10 + 12 unequal charges on the sphere S² with the Riesz repulsion 1/r²

22 classical particles lie on the unit sphere in ℝ³: 10 of kind A with charge q = 1 and 12 of kind B with charge q = 3. A pair at chord distance r has the energy qq′ times 1/r². Enclose the lowest total energy E₀.

Bounds are rounded outwards (lower ones down, upper ones up). Unless stated otherwise, gaps come from the printed bounds.

With t = x·y = 1 − r²/2, two unit charges have f(t) = 1/(2 − 2t). The zonal polynomials of S² are P₁ = t, P₂ = (3t² − 1)/2, P₃ = (5t³ − 3t)/2, P₄ = (35t⁴ − 30t² + 3)/8, … By the addition theorem, Σ_ij z_i z_j P_k(t_ij) ≥ 0 for any weights z.

First take z = q. Then any h = Σ c_k P_k ≤ f with c₁, c₂, … ≥ 0 gives E₀ ≥ [2116c₀ − 118h(1)]/2, as Σq = 46 and Σq² = 118. That is the Delsarte–Yudin problem for M = 1058/59 ≈ 17.932 equal particles. If their low multipoles vanished, a particle's partners would have Σ t^j = M⟨t^j⟩ − 1, with the uniform average ⟨t^j⟩, that is −1, 4.9774, −1, 2.5864, −1, 1.5617, … The best h of degree m touches f at the nodes t of their Gauss or Radau rule, with weights w, and proves 59 Σ w f. The table uses the unrounded t and w.
m | t (w) | f(t) | lower bound
1 | −0.059 (16.93) | 0.4721 | 471
2 | −1 (4.18), 0.250 (12.75) | 0.2500, 0.6664 | 562
3 | −0.611 (8.27), 0.467 (8.67) | 0.3104, 0.9387 | 631.3
4 | −1 (1.79), −0.359 (8.35), 0.558 (6.79) | 0.2500, 0.3680, 1.130 | 660.5
5 | −0.809 (4.24), −0.136 (7.11), 0.609 (5.58) | 0.2764, 0.4400, 1.280 | 675.0
6 | −1 (0.74), −0.700 (4.43), −0.069 (6.47), 0.620 (5.3) | 0.2500, 0.2941, 0.4678, 1.315 | 677.4

A single h touches f at the same t for all pairs, whatever their charges. Instead give pairs of the kinds a and b their own h_ab = c_ab + Σ G_k[a, b] P_k ≤ f. If the matrices G_k are positive semidefinite, each multipole term T_k = ½ Σ_ij q_i q_j G_k[a_i, a_j] P_k(t_ij) is nonnegative, and E is a constant plus Σ_pairs qq′(f − h_ab) + Σ T_k. A certificate of degree 4, checked in interval arithmetic, is
h_AA = 0.8319 + 1.262 P₁ + 1.067 P₂ + 0.762 P₃ + 0.375 P₄
h_AB = 0.8198 + 1.122 P₁ + 0.872 P₂ + 0.533 P₃ + 0.213 P₄
h_BB = 0.7895 + 0.998 P₁ + 0.713 P₂ + 0.376 P₃ + 0.121 P₄
The G_k pass an exact positivity test, with determinants 0.00059, 0.00039, 0.0024, 6.0×10⁻⁶. The constant is qq′c_ab for each pair, less ½q² Σ_k G_k[a, a] for each particle:
E₀ ≥ 45 × 0.8319 + 360 × 0.8198 + 594 × 0.7895 − 5 × 3.466 − 54 × 2.208 = 664.9645.

Semidefinite programs give the best certificates. The middle columns are the dual optimum's nearest shell with at least 0.05 partners, as t (partners), and are uncertified.
degree | A around A | A around B | B around B | lower bound | seconds
1 | 0.011 (9) | −0.033 (10) | −0.08 (11) | 471 | 0.05
2 | 0.346 (5.94) | 0.286 (7.78) | 0.219 (8.2) | 563 | 0.07
4 | 0.694 (4.84) | 0.609 (3.42) | 0.508 (4.8) | 665.2 | 0.1
6 | 0.805 (2.31) | 0.695 (2.71) | 0.552 (3.89) | 688.87 | 0.2
8 | 0.819 (0.66) | 0.708 (3.31) | 0.549 (3.38) | 690.65 | 0.2
13 | 0.807 (0.37) | 0.71 (3.44) | 0.573 (2.8) | 691.74 | 0.5
22 | 0.806 (0.39) | 0.71 (3.43) | 0.573 (2.8) | 691.75 | 0.8

The best of 800 numerical descents (point group C1) has its nearest pairs in these ranges (up to four in a row).
pairs | t (partners) | energy of all such pairs
A around A | 0.82 to 0.75 (1.6), 0.37 to 0.21 (1.8), 0.06 to −0.07 (1.6), −0.23 to −0.31 (0.6) | 35.846
A around B | 0.75 to 0.67 (2.75), 0.35 (0.08), 0.26 to 0.03 (2.33), −0.04 to −0.2 (1.5) | 285.167
B around B | 0.63 to 0.53 (3), 0.38 (0.17), 0.23 to −0.0002 (2.33), −0.11 to −0.36 (1.83) | 372.205
So 691.75 ≤ E₀ ≤ 693.22. Relative to the upper bound, the gap is 2.3% with a single h of degree 6, and with matrices 32% at degree 1, 19% at 2, 4.0% at 4, 0.63% at 6, 0.37% at 8, 0.21% at 13 and 0.21% at 22.

From unrounded values, the last gap comes from f − h on BB pairs (19%), f − h on AB pairs (16%), T₈ (9%), T₃ (8%) and other terms, each no larger (48% in all). In the degree-22 certificate, the top eigenvectors of G₁, G₂, …, times the charges, weight a B 2.47, 2.2, 1.88, 1.52, 1.11, 0.64, 0.08, −0.59 times as much as an A, against the charge ratio 3.